Supersymmetric fermions on a graph of seven sites and nine bonds

Spinless fermions may not occupy both ends of a bond, and the bonds are 1–2, 1–3, 2–4, 2–5, 3–6, 3–7, 4–5, 4–6, 5–7. Pᵢ projects on the states with all neighbours of i empty, and H = Σᵢ λᵢ²Pᵢ + Σ λᵢλⱼ(Pᵢc†ᵢcⱼPⱼ + h.c.), the second sum over bonds. Find the lowest eigenvalue E₀, and the particle numbers N at which it occurs, for
  (a) λ = (2, 1, 2, 1, 1, 2, 2)
  (b) λ = (2, 1, 3, 1, 1, 2, 2)
  (c) λ = (1, 1, 2, 1, 1, 1, 1)
  (d) λ = (2, 1, 1, 1, 1, 2, 2)

(a) Q = Σ λᵢcᵢPᵢ has Q² = 0 and QQ† + Q†Q = H. So H ≥ 0, and Q pairs every state of positive energy with one of the other parity. Counting configurations by N gives Witten's index 1 − 7 + 12 − 4 = 2, so E₀ = 0. With kets listing the occupied sites, created in ascending order, Q|i⟩ = λᵢ|∅⟩ and
  Q|14⟩ = −|1⟩ + 2|4⟩; Q|15⟩ = −|1⟩ + 2|5⟩; Q|16⟩ = −2|1⟩ + 2|6⟩; Q|17⟩ = −2|1⟩ + 2|7⟩; Q|23⟩ = −2|2⟩ + |3⟩; Q|26⟩ = −2|2⟩ + |6⟩; Q|27⟩ = −2|2⟩ + |7⟩; Q|34⟩ = −|3⟩ + 2|4⟩; Q|35⟩ = −|3⟩ + 2|5⟩; Q|47⟩ = −2|4⟩ + |7⟩; Q|56⟩ = −2|5⟩ + |6⟩; Q|67⟩ = −2|6⟩ + 2|7⟩
  Q|147⟩ = 2|14⟩ − |17⟩ + 2|47⟩; Q|156⟩ = 2|15⟩ − |16⟩ + 2|56⟩; Q|167⟩ = 2|16⟩ − 2|17⟩ + 2|67⟩; Q|267⟩ = 2|26⟩ − 2|27⟩ + |67⟩
On N = 1 to 3, Q has the ranks 1, 6, 4, whatever the λ, as rescaling each ket by the product of its λᵢ shows. A sector has as many zero-energy states as configurations, minus the ranks of Q into it and out of it. At N = 2 the number of zero-energy states is 12 − 6 − 4 = 2, such as −4|14⟩ − 4|15⟩ + 2|16⟩ + 2|17⟩ + 18|23⟩ − 9|26⟩ − 9|27⟩ + 9|34⟩ + 9|35⟩ + 5|47⟩ + 5|56⟩. On that state Q gives the coefficients 4 + 4 − 4 − 4 on |1⟩, −36 + 18 + 18 on |2⟩, 18 − 9 − 9 on |3⟩, −8 + 18 − 10 on |4⟩, −8 + 18 − 10 on |5⟩, 4 − 9 + 5 on |6⟩, 4 − 9 + 5 on |7⟩, and Q† gives −8 − 2 + 10 on |147⟩, −8 − 2 + 10 on |156⟩, 4 − 4 on |167⟩, −18 + 18 on |267⟩. All these sums vanish. So E₀ = 0, and it occurs only at N = 2.

(b) Now
  Q|14⟩ = −|1⟩ + 2|4⟩; Q|15⟩ = −|1⟩ + 2|5⟩; Q|16⟩ = −2|1⟩ + 2|6⟩; Q|17⟩ = −2|1⟩ + 2|7⟩; Q|23⟩ = −3|2⟩ + |3⟩; Q|26⟩ = −2|2⟩ + |6⟩; Q|27⟩ = −2|2⟩ + |7⟩; Q|34⟩ = −|3⟩ + 3|4⟩; Q|35⟩ = −|3⟩ + 3|5⟩; Q|47⟩ = −2|4⟩ + |7⟩; Q|56⟩ = −2|5⟩ + |6⟩; Q|67⟩ = −2|6⟩ + 2|7⟩
  Q|147⟩ = 2|14⟩ − |17⟩ + 2|47⟩; Q|156⟩ = 2|15⟩ − |16⟩ + 2|56⟩; Q|167⟩ = 2|16⟩ − 2|17⟩ + 2|67⟩; Q|267⟩ = 2|26⟩ − 2|27⟩ + |67⟩
On N = 1 to 3, Q has the ranks 1, 6, 4. At N = 2 the number of zero-energy states is 12 − 6 − 4 = 2, such as −4|14⟩ − 4|15⟩ + 2|16⟩ + 2|17⟩ + 12|23⟩ − 9|26⟩ − 9|27⟩ + 6|34⟩ + 6|35⟩ + 5|47⟩ + 5|56⟩. On that state Q gives the coefficients 4 + 4 − 4 − 4 on |1⟩, −36 + 18 + 18 on |2⟩, 12 − 6 − 6 on |3⟩, −8 + 18 − 10 on |4⟩, −8 + 18 − 10 on |5⟩, 4 − 9 + 5 on |6⟩, 4 − 9 + 5 on |7⟩, and Q† gives −8 − 2 + 10 on |147⟩, −8 − 2 + 10 on |156⟩, 4 − 4 on |167⟩, −18 + 18 on |267⟩. All these sums vanish. So E₀ = 0, and it occurs only at N = 2.

(c) Now
  Q|14⟩ = −|1⟩ + |4⟩; Q|15⟩ = −|1⟩ + |5⟩; Q|16⟩ = −|1⟩ + |6⟩; Q|17⟩ = −|1⟩ + |7⟩; Q|23⟩ = −2|2⟩ + |3⟩; Q|26⟩ = −|2⟩ + |6⟩; Q|27⟩ = −|2⟩ + |7⟩; Q|34⟩ = −|3⟩ + 2|4⟩; Q|35⟩ = −|3⟩ + 2|5⟩; Q|47⟩ = −|4⟩ + |7⟩; Q|56⟩ = −|5⟩ + |6⟩; Q|67⟩ = −|6⟩ + |7⟩
  Q|147⟩ = |14⟩ − |17⟩ + |47⟩; Q|156⟩ = |15⟩ − |16⟩ + |56⟩; Q|167⟩ = |16⟩ − |17⟩ + |67⟩; Q|267⟩ = |26⟩ − |27⟩ + |67⟩
On N = 1 to 3, Q has the ranks 1, 6, 4. At N = 2 the number of zero-energy states is 12 − 6 − 4 = 2, such as −2|14⟩ − 2|15⟩ + 2|16⟩ + 2|17⟩ + 6|23⟩ − 6|26⟩ − 6|27⟩ + 3|34⟩ + 3|35⟩ + 4|47⟩ + 4|56⟩. On that state Q gives the coefficients 2 + 2 − 2 − 2 on |1⟩, −12 + 6 + 6 on |2⟩, 6 − 3 − 3 on |3⟩, −2 + 6 − 4 on |4⟩, −2 + 6 − 4 on |5⟩, 2 − 6 + 4 on |6⟩, 2 − 6 + 4 on |7⟩, and Q† gives −2 − 2 + 4 on |147⟩, −2 − 2 + 4 on |156⟩, 2 − 2 on |167⟩, −6 + 6 on |267⟩. All these sums vanish. So E₀ = 0, and it occurs only at N = 2.

(d) Now
  Q|14⟩ = −|1⟩ + 2|4⟩; Q|15⟩ = −|1⟩ + 2|5⟩; Q|16⟩ = −2|1⟩ + 2|6⟩; Q|17⟩ = −2|1⟩ + 2|7⟩; Q|23⟩ = −|2⟩ + |3⟩; Q|26⟩ = −2|2⟩ + |6⟩; Q|27⟩ = −2|2⟩ + |7⟩; Q|34⟩ = −|3⟩ + |4⟩; Q|35⟩ = −|3⟩ + |5⟩; Q|47⟩ = −2|4⟩ + |7⟩; Q|56⟩ = −2|5⟩ + |6⟩; Q|67⟩ = −2|6⟩ + 2|7⟩
  Q|147⟩ = 2|14⟩ − |17⟩ + 2|47⟩; Q|156⟩ = 2|15⟩ − |16⟩ + 2|56⟩; Q|167⟩ = 2|16⟩ − 2|17⟩ + 2|67⟩; Q|267⟩ = 2|26⟩ − 2|27⟩ + |67⟩
On N = 1 to 3, Q has the ranks 1, 6, 4. At N = 2 the number of zero-energy states is 12 − 6 − 4 = 2, such as −4|14⟩ − 4|15⟩ + 2|16⟩ + 2|17⟩ + 36|23⟩ − 9|26⟩ − 9|27⟩ + 18|34⟩ + 18|35⟩ + 5|47⟩ + 5|56⟩. On that state Q gives the coefficients 4 + 4 − 4 − 4 on |1⟩, −36 + 18 + 18 on |2⟩, 36 − 18 − 18 on |3⟩, −8 + 18 − 10 on |4⟩, −8 + 18 − 10 on |5⟩, 4 − 9 + 5 on |6⟩, 4 − 9 + 5 on |7⟩, and Q† gives −8 − 2 + 10 on |147⟩, −8 − 2 + 10 on |156⟩, 4 − 4 on |167⟩, −18 + 18 on |267⟩. All these sums vanish. So E₀ = 0, and it occurs only at N = 2.